Two qubits with YY coupling, and one mode with transverse coupling

With Pauli matrices X, Y, Z and an untruncated oscillator a, in units of a's quantum,
H = Z₁ + 2Z₂ + Y₁Y₂ + a†a + 0.6(X₁ − X₂)(a + a†).
Bound the ground energy E from below, by sums of squares and by constraints on the ground state's moments.

Bounds are rounded outwards (lower ones down, upper ones up). Gaps and percentages come from the printed numbers, unless stated otherwise.

H is real and commutes with Z₁Z₂(−1)^(a†a). A Ritz state with up to 10 quanta gives E ≤ −3.38709810, which is S ≈ 0.225 below the uncoupled level at −3.162. Dropping the square A†A with A = 0.6(X₁ − X₂) + a leaves −0.72 + Z₁ + 2Z₂ + 0.72X₁X₂ + Y₁Y₂, so E ≥ −3.7331, a gap of 1.5 S.

Any other squares A†A may be dropped too, if what remains acts on the qubits alone. Letting A combine a, a† and qubit operators of the same symmetry gives −3.3944, closing 98% of that gap. Further terms in A, the best pair first, with the runners-up in brackets:
X₁X₂a and X₁X₂a†: −3.3885, 99.6% closed (in their place, the pair with Z₂a would reach about −3.3893 and that with Z₁a −3.3893).
Y₁Y₂a and Y₁Y₂a†: −3.38723, 99.96% closed (in their place, the pair with Z₁Z₂a would reach about −3.38723 and that with Z₁a −3.38806).

Pruned and rounded, such a certificate is H = R + Σ Qᵢⱼvᵢ†vⱼ, with Q positive semidefinite and given by its lower triangle:
v = (X₁, iY₁, X₂, iY₂, iY₁Z₂, Z₁X₂, a, a†),
Q = [0.429; −0.546, 0.843; −0.504, 0.744, 0.665; 0.228, −0.351, −0.31, 0.147; −0.35, 0.539, 0.476, −0.225, 0.346; −0.049, 0.129, 0.104, −0.054, 0.083, 0.037; 0.436, −0.307, −0.339, 0.128, −0.196, 0.063, 0.871; 0.164, −0.307, −0.261, 0.128, −0.196, −0.063, 0, 0.129].
Expanding reproduces H's terms with oscillators, here up to adjoints:
X₁a: 0.436 + 0.164 = 0.6
X₂a: −0.339 − 0.261 = −0.6
a†a: 0.871 + 0.129 = 1
iY₁a: 0.307 − 0.307 = 0
iY₂a: −0.128 + 0.128 = 0
iY₁Z₂a: 0.196 − 0.196 = 0
Z₁X₂a: 0.063 − 0.063 = 0
What remains is R = −2.596 − 0.3Z₁ + 0.302Z₂ + 0.75(X₁X₂ + Y₁Y₂) − 0.808Z₁Z₂, whose lowest eigenvalue gives E ≥ −3.406. This short version closes 95% of the first gap.

Allowing every A that is linear in the oscillator is the same as minimizing ⟨H⟩ over moments of degree 2 with all ⟨A†A⟩ ≥ 0, and gives −3.387187. An eigenstate also has ⟨[H, O]⟩ = 0, which that optimum violates. Of the most violated cases, these four gain most, with shares from unrounded bounds:
[H, X₁Z₂a] = −0.6Z₂ + 0.6iX₁Y₂ − X₁Z₂a + 2iY₁Z₂a + 1.2i(X₁Y₂a² + X₁Y₂a†a) has the mean −0.0034. Imposed alone, it closes 6.1% of what is left.
[H, X₁X₂a²] = 1.2(X₁a − X₂a) − 2X₁X₂a² + 4iX₁Y₂a² + 2iY₁X₂a² has the mean −0.0075. Imposed alone, it closes 4.0% of what is left.
[H, Z₁X₂a] = 0.6Z₁ − 0.6iY₁X₂ − Z₁X₂a + 4iZ₁Y₂a − 1.2i(Y₁X₂a² + Y₁X₂a†a) has the mean −0.0035. Imposed alone, it closes 3.6% of what is left.
[H, iY₁a] = −0.6Z₁ + 0.6iY₁X₂ + 2X₁a − iY₁a − 1.2(Z₁a² + Z₁a†a) has the mean −0.0034. Imposed alone, it closes 1.8% of what is left.
A ground state has ⟨O†[H, O]⟩ ≥ 0 as well, since O cannot lower its energy. One case limits the fourth moment:
O = a²: ⟨1.2(X₁a†²a − X₂a†²a) + 2a†²a²⟩ ≤ 0.

In the table O runs over the products whose commutator fits the degree, and ⟨Oᵢ†[H, Oⱼ]⟩ is a positive matrix.
constraints | moments | lower bound | gap/S | time
degree 2: squares | 27 | −3.387187 | 4.0e-4 | 10 ms
and [H, O] | 27 | −3.3870999 | 8.0e-6 | 10 ms
and O†[H, O] | 27 | −3.3870998 | 7.6e-6 | 30 ms
degree 4: squares alone | 65 | −3.387187 | 4.0e-4 | 30 ms
and O†[H, O] for O = a² | 65 | −3.3871016 | 1.6e-5 | 30 ms
and [H, O] | 65 | −3.38709840 | 1.3e-6 | 30 ms
and O†[H, O] | 65 | −3.38709815* | 2.2e-7 | 90 ms
*Proved, but the solver was too inaccurate to tell whether these constraints give more.
Squares of degree 4 alone gain nothing, as their quartic terms cannot cancel. The solver's residuals are bounded with the ground state's ‖aᵏψ‖ ≤ 1.2ᵏ, which follows from taking those powers for O. Maximizing ⟨H⟩ under the last row's constraints gives E ≤ −3.3870980 with no trial state.

With ⟨H⟩ held below the Ritz bound, the sixth row encloses these moments of the equal mixture of ground states:
moment | first row's optimum (uncertified) | proved
⟨Z₁⟩ | −0.843 | [−0.8431, −0.8430]
⟨Z₂⟩ | −0.912 | [−0.9121, −0.9120]
⟨Y₁Y₂⟩ | −0.273 | [−0.2731, −0.2730]
⟨X₁a⟩ | −0.313 | [−0.3129, −0.3127]
⟨X₂a⟩ | 0.212 | [0.2115, 0.2116]
⟨a²⟩ | 0.315 | [0.3146, 0.3147]
⟨a†a⟩ | 0.183 | [0.1823, 0.1825]